Testing a trial state with one node for a Hulthén potential with exponential terms

(a) A particle in three dimensions has H = −∇² + V with V = −1/(e^r − 1) − 16e^(−r) − 2e^(−2r) (ħ²/2m = 1). E₀ < E₁ < … are its levels among s states. On u = rψ, with u(0) = 0, H acts as −u″ + Vu. Put z = 1 − e^(−r) ∈ (0, 1), so that z′ = 1 − z and V = −1/z − 17 + 20z − 2z². The state u = (z − 3/5)φ with φ = z e^(−2r) has as many nodes as the eigenfunction of E₁, and mean energy C. Prove or refute the claim E₁ ≤ C.
(b) As in (a), with V = −4/(e^r − 1) − 16e^(−r) − 2e^(−2r) (which becomes −4/z − 14 + 20z − 2z²) and u = (z − 1/2)φ in place of (z − 3/5)φ.
(c) As in (a), with V = −10/(e^r − 1) − 16e^(−r) − 2e^(−2r) (which becomes −10/z − 8 + 20z − 2z²), u = (z − 1/3)φ in place of (z − 3/5)φ and φ = z e^(−5r).

Bounds are rounded outwards (lower ones down, upper ones up), and C is rounded towards E₁. Gaps and percentages come from the rounded numbers as printed.

(a) The variational principle covers the trial state only if it is orthogonal to the exact lowest state. Here u′/φ = −3/(5z) + 19/5 − 4z. Averaging over the normalized φ², ⟨zⁿ⁺¹⟩/⟨zⁿ⟩ = (n + 3)/(n + 7), so ⟨1/z²⟩ = 15, ⟨1/z⟩ = 3, ⟨z⟩ = 3/7, ⟨z²⟩ = 3/14, ⟨z³⟩ = 5/42 and ⟨z⁴⟩ = 1/14. Then
  norm = ⟨9/25 − 6z/5 + z²⟩ = 9/25 − 18/35 + 3/14 = 3/50
  kinetic = ⟨9/(25z²) − 114/(25z) + 481/25 − 152z/5 + 16z²⟩ = 27/5 − 342/25 + 481/25 − 456/35 + 24/7 = 34/25
  potential = ⟨−9/(25z) − 123/25 + 133z/5 − 1043z²/25 + 112z³/5 − 2z⁴⟩ = −27/25 − 123/25 + 57/5 − 447/50 + 8/3 − 1/7 = −1067/1050
so C = (34/25 − 1067/1050)/(3/50) = 361/63 > 5.73.

The Hulthén potential V₀ = −9/z has levels eₙ = −(9 + (n + 1)²)²/(2n + 2)² while (n + 1)² < 9, and a continuum from −9. Since
  z(V − V₀ − 37/5) = 8 − 122z/5 + 20z² − 2z³ = (z − 2/3)²(959/60 − 2z) + (27/20)(z − 22/27)² ≥ 0
min–max gives E₁ ≥ −169/16 + 37/5 = −253/80.

A second Ritz value is always an upper bound. Take φ = z e^(−r/2) and the orthogonal χ = (z − 3/4)φ. Matrix elements are taken as (g, Hh) = ∫(g′h′ + Vgh). Averaging over the normalized φ², ⟨zⁿ⁺¹⟩/⟨zⁿ⟩ = (n + 3)/(n + 4), so ⟨1/z²⟩ = 3, ⟨1/z⟩ = 3/2, ⟨z⟩ = 3/4, ⟨z²⟩ = 3/5, ⟨z³⟩ = 1/2 and ⟨z⁴⟩ = 3/7. Then
  (φ, Hφ) = ⟨1/z² − 4/z − 59/4 + 20z − 2z²⟩ = 3 − 6 − 59/4 + 15 − 6/5 = −79/20
  (φ, Hχ) = ⟨−3/(4z²) + 5/z + 73/16 − 113z/4 + 43z²/2 − 2z³⟩ = −9/4 + 15/2 + 73/16 − 339/16 + 129/10 − 1 = 21/40
  (χ, Hχ) = ⟨9/(16z²) − 21/(4z) + 349/64 + 161z/8 − 335z²/8 + 23z³ − 2z⁴⟩ = 27/16 − 63/8 + 349/64 + 483/32 − 201/8 + 23/2 − 6/7 = −55/448
  ‖χ‖² = ⟨9/16 − 3z/2 + z²⟩ = 9/16 − 9/8 + 3/5 = 3/80
The Ritz values solve (E + 79/20)(E + 275/84) = 147/20, so E₀ ≤ −1517/420 − √((71/210)² + 147/20) < −6.34 and E₁ ≤ −1517/420 + √((71/210)² + 147/20) < −0.87. That is less than C, so the claim is true here.

So −3.17 ≤ E₁ ≤ −0.87, a gap of 43% of the spacing E₁ − E₀ (5.33). Numerically (uncertified) E₁ ≈ −1.215. On the same scale the lower bound misses it by 37%, and the upper by 6.5%.

(b) Here u′/φ = −1/(2z) + 7/2 − 4z. Averaging over the normalized φ², ⟨zⁿ⁺¹⟩/⟨zⁿ⟩ = (n + 3)/(n + 7), so ⟨1/z²⟩ = 15, ⟨1/z⟩ = 3, ⟨z⟩ = 3/7, ⟨z²⟩ = 3/14, ⟨z³⟩ = 5/42 and ⟨z⁴⟩ = 1/14. Then
  norm = ⟨1/4 − z + z²⟩ = 1/4 − 3/7 + 3/14 = 1/28
  kinetic = ⟨1/(4z²) − 7/(2z) + 65/4 − 28z + 16z²⟩ = 15/4 − 21/2 + 65/4 − 12 + 24/7 = 13/14
  potential = ⟨−1/z + 1/2 + 15z − 69z²/2 + 22z³ − 2z⁴⟩ = −3 + 1/2 + 45/7 − 207/28 + 55/21 − 1/7 = −83/84
so C = (13/14 − 83/84)/(1/28) = −5/3 > −1.67.

The Hulthén potential V₀ = −9/z has levels eₙ = −(9 + (n + 1)²)²/(2n + 2)² while (n + 1)² < 9, and a continuum from −9. Since
  z(V − V₀ − 27/5) = 5 − 97z/5 + 20z² − 2z³ = (z − 1/2)²(279/20 − 2z) + (81/20)(z − 11/18)² ≥ 0
min–max gives E₁ ≥ −169/16 + 27/5 = −413/80.

Take φ = z e^(−r) and the orthogonal χ = (z − 3/5)φ. Averaging over the normalized φ², ⟨zⁿ⁺¹⟩/⟨zⁿ⟩ = (n + 3)/(n + 5), so ⟨1/z²⟩ = 6, ⟨1/z⟩ = 2, ⟨z⟩ = 3/5, ⟨z²⟩ = 2/5, ⟨z³⟩ = 2/7 and ⟨z⁴⟩ = 3/14. Then
  (φ, Hφ) = ⟨1/z² − 8/z − 10 + 20z − 2z²⟩ = 6 − 16 − 10 + 12 − 4/5 = −44/5
  (φ, Hχ) = ⟨−3/(5z²) + 34/(5z) − 5 − 20z + 106z²/5 − 2z³⟩ = −18/5 + 68/5 − 5 − 12 + 212/25 − 4/7 = 159/175
  (χ, Hχ) = ⟨9/(25z²) − 132/(25z) + 68/5 + 4z/5 − 743z²/25 + 112z³/5 − 2z⁴⟩ = 54/25 − 264/25 + 68/5 + 12/25 − 1486/125 + 32/5 − 3/7 = −207/875
  ‖χ‖² = ⟨9/25 − 6z/5 + z²⟩ = 9/25 − 18/25 + 2/5 = 1/25
The Ritz values solve (E + 44/5)(E + 207/35) = 25281/1225, so E₀ ≤ −103/14 − √((101/70)² + 25281/1225) < −12.12 and E₁ ≤ −103/14 + √((101/70)² + 25281/1225) < −2.59. That is less than C, so the claim is true here.

So −5.17 ≤ E₁ ≤ −2.59, a gap of 28% of the spacing E₁ − E₀ (9.34). Numerically (uncertified) E₁ ≈ −2.873. On the same scale the lower bound misses it by 25%, and the upper by 3.0%.

(c) Here u′/φ = −1/(3z) + 4 − 7z. Averaging over the normalized φ², ⟨zⁿ⁺¹⟩/⟨zⁿ⟩ = (n + 3)/(n + 13), so ⟨1/z²⟩ = 66, ⟨1/z⟩ = 6, ⟨z⟩ = 3/13, ⟨z²⟩ = 6/91, ⟨z³⟩ = 2/91 and ⟨z⁴⟩ = 3/364. Then
  norm = ⟨1/9 − 2z/3 + z²⟩ = 1/9 − 2/13 + 6/91 = 19/819
  kinetic = ⟨1/(9z²) − 8/(3z) + 62/3 − 56z + 49z²⟩ = 22/3 − 16 + 62/3 − 168/13 + 42/13 = 30/13
  potential = ⟨−10/(9z) + 52/9 − 22z/9 − 194z²/9 + 64z³/3 − 2z⁴⟩ = −20/3 + 52/9 − 22/39 − 388/273 + 128/273 − 3/182 = −3967/1638
so C = (30/13 − 3967/1638)/(19/819) = −187/38 > −4.93.

Let ξ = P exp(−∫W dr) have one node. States that vanish at ξ's node form a subspace of codimension one, on which Barta's argument works on each side, so E₁ ≥ inf U with U = Hξ/ξ = V + W′ − W² + (2WP′ − P″)/P. W is chosen to cancel the pole, and primes mean d/dr. Take P = z − 1/4 and W = 7/2 − 1/z. Then
  2WP′ − P″ = −2/z + 10 − 8z = (8/z − 8)(z − 1/4)
  V + W′ − W² = −4/z − 81/4 + 20z − 2z²
  U = 4/z − 113/4 + 20z − 2z²
  z(U + 54/5) = 4 − 349z/20 + 20z² − 2z³ = (z − 1/2)²(279/40 − 2z) + (441/40)(z − 19/42)² ≥ 0
so E₁ ≥ −54/5 = −10.8.

Take φ = z e^(−2r) and the orthogonal χ = (z − 3/7)φ. Averaging over the normalized φ², ⟨zⁿ⁺¹⟩/⟨zⁿ⟩ = (n + 3)/(n + 7), so ⟨1/z²⟩ = 15, ⟨1/z⟩ = 3, ⟨z⟩ = 3/7, ⟨z²⟩ = 3/14, ⟨z³⟩ = 5/42 and ⟨z⁴⟩ = 1/14. Then
  (φ, Hφ) = ⟨1/z² − 16/z + 1 + 20z − 2z²⟩ = 15 − 48 + 1 + 60/7 − 3/7 = −167/7
  (φ, Hχ) = ⟨−3/(7z²) + 62/(7z) − 143/7 − 32z/7 + 146z²/7 − 2z³⟩ = −45/7 + 186/7 − 143/7 − 96/49 + 219/49 − 5/21 = 292/147
  (χ, Hχ) = ⟨9/(49z²) − 228/(49z) + 1045/49 − 1262z/49 − 466z²/49 + 152z³/7 − 2z⁴⟩ = 135/49 − 684/49 + 1045/49 − 3786/343 − 699/343 + 380/147 − 1/7 = −526/1029
  ‖χ‖² = ⟨9/49 − 6z/7 + z²⟩ = 9/49 − 18/49 + 3/14 = 3/98
The Ritz values solve (E + 167/7)(E + 1052/63) = 170528/1323, so E₀ ≤ −365/18 − √((451/126)² + 170528/1323) < −32.18 and E₁ ≤ −365/18 + √((451/126)² + 170528/1323) < −8.37. That is less than C, so the claim is true here.

So −10.80 ≤ E₁ ≤ −8.37, a gap of 9.7% of the spacing E₁ − E₀ (25.0). Numerically (uncertified) E₁ ≈ −8.584. On the same scale the lower bound misses it by 8.9%, and the upper by 0.86%.